The anatomy of a DQG certificate for PO₂ with P–O1 at 1.8 Å, (13e, 10o)

The model geometry is C2v, with these bond lengths in Å: each P–O 1.48. Angle: O1–P–O2 134°. From there P–O1 is set to 1.8 Å, the pieces moving rigidly. H is the Coulomb Hamiltonian of 13 electrons in the 10 natural orbitals of a ²A′ CASSCF/cc-pVDZ solution, with 9 inner orbitals (8 a′, 1 a″) kept full. This finite model is defined by its integrals in double precision, and its lower bounds say nothing about the continuum.

Orbitals (Cs labels; main atomic weights):
1 (a′): σ(P–O); P 3s 55%, O2 2p 29%
2 (a′): in-plane π(P–O2); O2 2p 37%, P 3p 30%, O1 2p 29%
3 (a″): π(P–O); O1 2p 58%, P 3p 28%
4 (a′): σ(P–O); O2 2p 52%, O1 2p 23%
5 (a′): mixed; O1 2p 38%, O2 2p 37%
6 (a″): mixed π; O2 2p 61%, O1 2p 31%
7 (a′): mixed; O1 2p 77%, P 3s 10%
8 (a″): π*(P–O); P 3p 64%, O2 2p 23%
9 (a′): mixed; P 3p 51%, O1 2p 18%
10 (a′): σ*(P–O2); P 3p 51%, O2 2p 15%, non-valence 17%

The determinant Φ with occupations |2222221000⟩ and unpaired spins up lies at −490.3587 hartree. E is H's lowest doublet eigenvalue, in millihartree (mEh) from there, and −E will be called the correlation energy. Which spin and symmetry blocks of the D, Q and G conditions carry the lower bound, and which squares hold its slack?

Energy bounds are rounded outwards (lower ones down, upper ones up). The gaps and percentages that follow come from the printed numbers, except the channels' shares in Φ and Ψ, which are rounded to add up to 100%.

⟨H⟩ is linear in the one- and two-electron density matrices (the moments), so its minimum under conditions that every state obeys is a lower bound, here certified in interval arithmetic. The minimizing moments are called the optimum. With annihilators a, occupations n = a†a and their total N, ⟨B†B⟩ ≥ 0 for any linear combination B of monomials aa (D), a†a† (Q) or a†a (G). The moments are averaged over the doublet (Φ's and Ψ's below, too), and obey the sum rules ⟨S²⟩ = 3/4 and ⟨X(N − 13)⟩ = 0 for X = 1 or a†a. So the 13 electrons form 24 singlet and 54 triplet pairs, and the 7 holes 15/2 and 27/2. The singlet operators are P(p,q) = (a_p↑a_q↓ + a_q↑a_p↓)/√2, P(p,p) = a_p↑a_p↓ and C(p,q) = (a†_p↑a_q↑ + a†_p↓a_q↓)/√2, and the triplets are represented by R(p,q) = a_p↑a_q↑ and M(p,q) = a†_p↑a_q↓. Each condition thus splits into a singlet and a triplet channel, which are matrices with a row for each operator.

Full CI (6,986 ²A′ functions) gives a state Ψ with the leading weights |2222221000⟩ 0.886, |2222201200⟩ 0.010, |2222112100⟩ 0.0077, |2222111110⟩ 0.0071, |2212122100⟩ 0.0066, |2221211110⟩ 0.0059 and occupations 1.986, 1.976, 1.967, 1.959, 1.941, 1.937, 1.032, 0.100, 0.072, 0.030. Another doublet lies only about 37 mEh higher, so an optimum may resemble a mixture of states more than Ψ. Ψ proves E ≤ −162.5 and is numerically exact, so a lower bound's gap to that is its own slack. DQG gives E ≥ −202.7 in 1.8 s, a gap of 40.2 mEh, or 25% of the correlation energy.

The multipliers found write H − L = Σ w B†B, with L the bound and w ≥ 0 in mEh, up to the sum rules and the spin average. So in Φ the squares add up to −L = 202.7 mEh. These are the largest, with the leading terms of each normalized B (all such details are uncertified).
block | terms of B that annihilate Φ | its other terms | w | ⟨B†B⟩ in Φ | product
G singlet A′ | 0.32 C(6,8) + 0.28 C(4,9) + 0.25 C(3,6) + … | −0.24 C(7,7) − 0.15 C(3,3) + 0.14 C(8,6) + 0.12 C(4,4) − 0.10 C(7,5) + … | 1930 | 0.047 | 90.7
G singlet A′ | 0.46 C(4,10) + 0.44 C(2,9) + 0.37 C(3,8) + … | −0.14 C(1,1) + 0.13 C(8,3) + 0.13 C(9,2) + 0.11 C(7,7) + 0.08 C(10,4) + … | 973 | 0.055 | 53.5
Q singlet A′ | 0.69 P†(1,1) − 0.32 P†(1,5) + 0.26 P†(5,5) + … | 0.11 P†(8,8) + 0.08 P†(10,10) + 0.08 P†(9,9) − 0.05 P†(7,9) + … | 375 | 0.027 | 10.1
G triplet A′ | 0.53 M(4,10) − 0.41 M(1,10) + 0.33 M(9,10) + … | −0.06 M(8,6) − 0.05 M(10,4) − 0.05 M(9,2) + 0.05 M(10,1) − 0.04 M(8,3) + … | 315 | 0.015 | 4.73
That is 78% of the sum.

In Ψ they add up to the gap, and the bound would be exact if every B annihilated Ψ. These are the largest there.
block | terms of B that annihilate Φ | its other terms | w | ⟨B†B⟩ in Ψ | product
G singlet A′ | 0.32 C(6,8) + 0.28 C(4,9) + 0.25 C(3,6) + … | −0.24 C(7,7) − 0.15 C(3,3) + 0.14 C(8,6) + 0.12 C(4,4) − 0.10 C(7,5) + … | 1930 | 0.0030 | 5.79
G singlet A′ | 0.46 C(4,10) + 0.44 C(2,9) + 0.37 C(3,8) + … | −0.14 C(1,1) + 0.13 C(8,3) + 0.13 C(9,2) + 0.11 C(7,7) + 0.08 C(10,4) + … | 973 | 0.0040 | 3.89
Q singlet A′ | 0.69 P†(1,1) − 0.32 P†(1,5) + 0.26 P†(5,5) + … | 0.11 P†(8,8) + 0.08 P†(10,10) + 0.08 P†(9,9) − 0.05 P†(7,9) + … | 375 | 0.0051 | 1.91
G triplet A′ | 0.68 M(10,10) − 0.31 M(1,4) + 0.29 M(4,4) + … | 0.02 M(8,6) − 0.02 M(7,5) + 0.02 M(7,7) + 0.02 M(8,3) + 0.02 M(10,4) + … | 383 | 0.0037 | 1.42
That is 32% of the sum.

Each channel's share of those two sums, over all its squares before rounding, and the bound without it:
channel | rows | in Φ | in Ψ | E ≥ without it | factor on the gap
D singlet | 55 | 2% | 3% | −204.2 | ×1.04
D triplet | 45 | < 1% | < 1% | −202.7 | ×1.00
Q singlet | 55 | 15% | 18% | −251.7 | ×2.22
Q triplet | 45 | 1% | 6% | −210.0 | ×1.18
G singlet | 100 | 77% | 53% | −1667 | ×37.4
G triplet | 100 | 5% | 20% | −215.3 | ×1.31

Without the G singlet, the optimum violates G, for example on orbitals 3 [π(P–O)], 6 [mixed π] and 8 [π*(P–O)]. Take B₁ = a†₆↑a₈↑, B₂ = a†₆↑a₃↑ and B₃ = a†₈↓a₆↓.
rounded mean of | Ψ | optimum
B₁†B₁ = (1−n₆↑)n₈↑ = n₈↑ − n₆↑n₈↑ | 0.030 | 0.288
B₂†B₂ = n₃↑(1−n₆↑) = n₃↑ − n₃↑n₆↑ | 0.031 | 0.271
B₃†B₃ = n₆↓(1−n₈↓) = n₆↓ − n₆↓n₈↓ | 0.949 | 0.245
B₁†B₂ = (1 − n₆↑)a†₈↑a₃↑ | 0.000 | −0.111
B₁†B₃ = a†₈↑a₆↑a†₈↓a₆↓ = a†₈↑a†₈↓a₆↓a₆↑ | −0.101 | −0.192
B₂†B₃ = a†₃↑a₆↑a†₈↓a₆↓ = a†₃↑a†₈↓a₆↓a₆↑ | −0.002 | −0.156
For B = B₁ + B₂ + B₃, the last column gives ⟨B†B⟩ = 0.288 + 0.271 + 0.245 − 2×0.111 − 2×0.192 − 2×0.156 = −0.114, against 0.804 in Ψ.

Without the Q singlet, the optimum violates Q, for example on orbital 7 [mixed]. For B = a†₇↑a†₇↓, B†B = (1−n₇↑)(1−n₇↓) = 1 − n₇↑ − n₇↓ + n₇↑n₇↓ has the mean 0.004 in Ψ, but −0.102 in that optimum.

Without the G triplet, the optimum violates G, for example on orbital 9 [mixed]. For B = a†₉↑a₉↓, B†B = (1−n₉↑)n₉↓ = n₉↓ − n₉↑n₉↓ has the mean 0.022 in Ψ, but −0.012 in that optimum.

Without the Q triplet, the optimum violates Q, for example on orbitals 2 [in-plane π(P–O2)] and 3 [π(P–O)]. For B = a†₂↑a†₃↑, B†B = (1−n₂↑)(1−n₃↑) = 1 − n₂↑ − n₃↑ + n₂↑n₃↑ has the mean 0.001 in Ψ, but −0.005 in that optimum.

Dropping a single symmetry block of G gives these lower bounds, and factors on the gap.
symmetry | rows | singlet | triplet
A′ | 58 | −1663 (×37.3) | −212.5 (×1.24)
A″ | 42 | −214.5 (×1.29) | −203.9 (×1.03)